Electrons at fillings 1/4, 2/5 and 3/5 of the n = 3 Landau level, with softened Coulomb repulsion

Spin-polarized electrons on the infinite plane are confined to the n = 3 Landau level, with ν particles per flux quantum. Lengths are in magnetic lengths ℓ, and energies in e²/ℓ. The Coulomb law is softened over a length 0.5. The pair potential is v(r) = 1/√(r² + 0.25), with transform v̂(k) = 2π exp(−0.5k)/k. The level's form factor is F = 1 − (3/2)x + (3/8)x² − (1/48)x³, with x = k². We bound ε, the least interaction energy per particle less the uniform mean field, in this projected model.

Bounds are rounded outwards: lower ones and their terms down, and upper ones (the trial states' energies) up. Gaps and percentages come from the printed numbers.

The guiding centres Rⱼ have a structure factor s = ⟨|Σⱼ exp(ik·Rⱼ)|²⟩/N ≥ 0, averaged over angles and without the mean density's peak. Write x = k² and [f] = ∫s f exp(−x/2) dx. A particle has on average aₘ = 2ν − 2(−1)ᵐ + [Lₘ] ≥ 0 partners of relative angular momentum m, with Laguerre's Lₘ(x). The statistics make aₘ = 0 for even m. Pairs of holes can't be negative in number either, so aₘ ≥ 8 − 4/ν for odd m. With U = (1 − (3/2)x + (3/8)x² − (1/48)x³)² v̂/(4π), ε = ε₀ + [U]/2, where ε₀ = −½∫U exp(−x/2) dx = −0.22912, rounded down. Since s ≥ 0, any W ≤ U has [W] ≤ [U]. A certificate is a W whose moment the constraints bound from below. Interval arithmetic proves each inequality for all x > 0.

Those are the pair constraints. For three-fermion operators O, ⟨O†O + OO†⟩ ≥ 0 gives matrix conditions on the same unknowns. T2 is for a pair with odd m and a hole with angular momentum j about it, up to some m + j. Its diagonal is aₘ/4 + [ψ] ≥ 1, where ψ = 2(i!/(i + l)!) xˡ Lᵢ⁽ˡ⁾(x)² exp(−x/2), i = min(m, j) and l = |m − j|. T1 is for three particles, up to some total angular momentum, and starts with 3a₁ + a₃ ≥ 16 − 16/(3ν).

ν = 1/4.
W = 0.0164L₀ + 0.0062L₂ + 0.003L₃ + 0.0066L₄ + 0.0068L₅ + 0.009L₆ + 0.0038L₇ = 0.0518 − 0.1624x + 0.3376x²/2 − 0.4104x³/6 + 0.3086x⁴/24 − 0.1406x⁵/120 + 0.0356x⁶/720 − 0.0038x⁷/5040 ≤ U

x | 0.5 | 0.8 | 2 | 4.4 | 7 | 10.2 | 15
U | 0.05779 | 0.00031 | 0.07748 | 0.00110 | 0.1505 | 0.2154 | 1.030
W | 0.00502 | −0.00021 | 0.02631 | 0.00049 | 0.1018 | 0.2137 | 0.3451

So [W] = 0.0492 − 0.1036ν + 0.003a₃ + 0.0068a₅ + 0.0038a₇, and ε ≥ −0.22912 + 0.01165 = −0.21747.

ν = 2/5. Use T2 for m = 5 and j = 4, with ψ = (2/5)x(5 − 10x + 5x² − (5/6)x³ + (1/24)x⁴)² exp(−x/2). The optimum with pair constraints alone violates it, with a₅/4 + [ψ] = 0.744.
W = 0.00761L₀ + 0.00464L₂ + 0.00221L₄ + 0.0032075L₅ + 0.00597L₆ + 0.00166L₇ + 0.00427ψ = 0.0252975 − 0.0815975x + 0.174385x²/2 − 0.218415x³/6 + 0.1658975x⁴/24 − 0.0738875x⁵/120 + 0.01759x⁶/720 − 0.00166x⁷/5040 + 0.00427ψ ≤ U

x | 0.5 | 0.8 | 2 | 4.6 | 7 | 10.4 | 15
U | 0.05779 | 0.00031 | 0.07748 | 4×10⁻⁶ | 0.1505 | 0.1972 | 1.030
W | 0.00304 | −0.00014 | 0.01333 | −0.00008 | 0.1037 | 0.1967 | 1.022

So [W] = 0.035395 − 0.050595ν + 0.00214a₅ + 0.00166a₇ + 0.00427(a₅/4 + [ψ] − 1), and ε ≥ −0.22912 + 0.00757 = −0.22155.

ν = 3/5. Use T2 for m = 5 and j = 4, with ψ = (2/5)x(5 − 10x + 5x² − (5/6)x³ + (1/24)x⁴)² exp(−x/2). The optimum with pair constraints alone violates it, with a₅/4 + [ψ] = 0.829.
W = 0.00761L₀ + 0.00464L₂ + 0.00221L₄ + 0.0032075L₅ + 0.00597L₆ + 0.00166L₇ + 0.00427ψ = 0.0252975 − 0.0815975x + 0.174385x²/2 − 0.218415x³/6 + 0.1658975x⁴/24 − 0.0738875x⁵/120 + 0.01759x⁶/720 − 0.00166x⁷/5040 + 0.00427ψ ≤ U

x | 0.5 | 0.8 | 2 | 4.6 | 7 | 10.4 | 15
U | 0.05779 | 0.00031 | 0.07748 | 4×10⁻⁶ | 0.1505 | 0.1972 | 1.030
W | 0.00304 | −0.00014 | 0.01333 | −0.00008 | 0.1037 | 0.1967 | 1.022

So [W] ≥ 0.01010 + 0.00214(a₅ − 4/3) + 0.00166(a₇ − 4/3) + 0.00427(a₅/4 + [ψ] − 1), and ε ≥ −0.22912 + 0.00505 = −0.22407.

Upper bounds come from Hartree–Fock states. Uniform occupation gives νε₀, and each density wave adds its direct energy less its exchange.

State | ν = 1/4 | ν = 2/5 | ν = 3/5
uniform occupation | −0.0572 | −0.0916 | −0.1374
stripes | −0.1850 (period 7.1) | −0.2000 (period 7.1) | −0.2097 (period 7.1)
triangular Wigner crystal | −0.1752 | −0.1881 | −0.2018 (of holes)
triangular crystal of 2-particle bubbles | −0.1961 | −0.1893 | −0.2026 (of holes)
triangular crystal of 3-particle bubbles | −0.1909 | −0.2010 | −0.2104 (of holes)
triangular crystal of 4-particle bubbles | −0.1656 | −0.2025 | −0.2113 (of holes)
triangular crystal of 5-particle bubbles | −0.1309 | −0.1953 | −0.2066 (of holes)

Optimized lower bounds follow, first from the pair constraints up to a given m, and last with one group of them left out.

Constraints | ν = 1/4 | ν = 2/5 | ν = 3/5 | Time
s ≥ 0 alone | −0.2292 | −0.2292 | −0.2292 | –
m ≤ 1 | −0.2292 | −0.2292 | −0.2292 | 0.03 s
m ≤ 3 | −0.2292 | −0.2292 | −0.2292 | 0.04 s
m ≤ 5 | −0.2292 | −0.2292 | −0.2292 | 0.04 s
m ≤ 7 | −0.2172 | −0.2221 | −0.2245 | 0.09 s
m ≤ 11 | −0.2129 | −0.2215 | −0.2241 | 0.1 s
m ≤ 15 | −0.2127 | −0.2215 | −0.2240 | 0.1 s
m ≤ 19 | −0.2127 | −0.2215 | −0.2240 | 0.1 s
pairs and T1 to 15 | −0.2127 | −0.2188 | −0.2222 | 0.2 s
pairs and T2 to 4 | −0.2127 | −0.2215 | −0.2240 | 0.1 s
pairs and T2 to 10 | −0.2111 | −0.2163 | −0.2206 | 0.6 s
pairs and T1 to 15 and T2 to 16 | −0.2105 | −0.2150 | −0.2198 | 1.2 s
m ≤ 19 without the statistics' zeros | −0.2128 | −0.2216 | −0.2241 | –
m ≤ 19 without aₘ ≥ 0 | −0.2219 | −0.2234 | −0.2240 | –
m ≤ 19 without hole pairs | – | – | −0.2253 | –

With gaps relative to the best trial state's gain over uniform occupation:
At ν = 1/4, −0.2105 ≤ ε ≤ −0.1961 (10%); T1 and T2 close 13% of the gap that pairs leave.
At ν = 2/5, −0.2150 ≤ ε ≤ −0.2025 (11%); T1 and T2 close 34% of the gap that pairs leave.
At ν = 3/5, −0.2198 ≤ ε ≤ −0.2113 (12%); T1 and T2 close 33% of the gap that pairs leave.

The first amplitudes at the relaxations' optima are uncertified, and 0 means under 0.0005.

m | 1 | 3 | 5 | 7
pseudopotential Vₘ | 0.314 | 0.276 | 0.249 | 0.216
ν = 1/4: aₘ with pair constraints | 1.21 | 0 | 0 | 0
with T1 and T2 | 1.25 | 0 | 0 | 0
in the best trial state | 1.00 | 0.05 | 0.28 | 0.75
ν = 2/5: aₘ with pair constraints | 1.99 | 0.97 | 0 | 0
with T1 and T2 | 1.80 | 0.92 | 0.56 | 0.43
in the best trial state | 1.82 | 1.04 | 0.90 | 1.04
ν = 3/5: aₘ with pair constraints | 2.66 | 1.98 | 1.33 | 1.33
with T1 and T2 | 2.54 | 1.95 | 1.71 | 1.62
in the best trial state | 2.55 | 2.03 | 1.93 | 2.02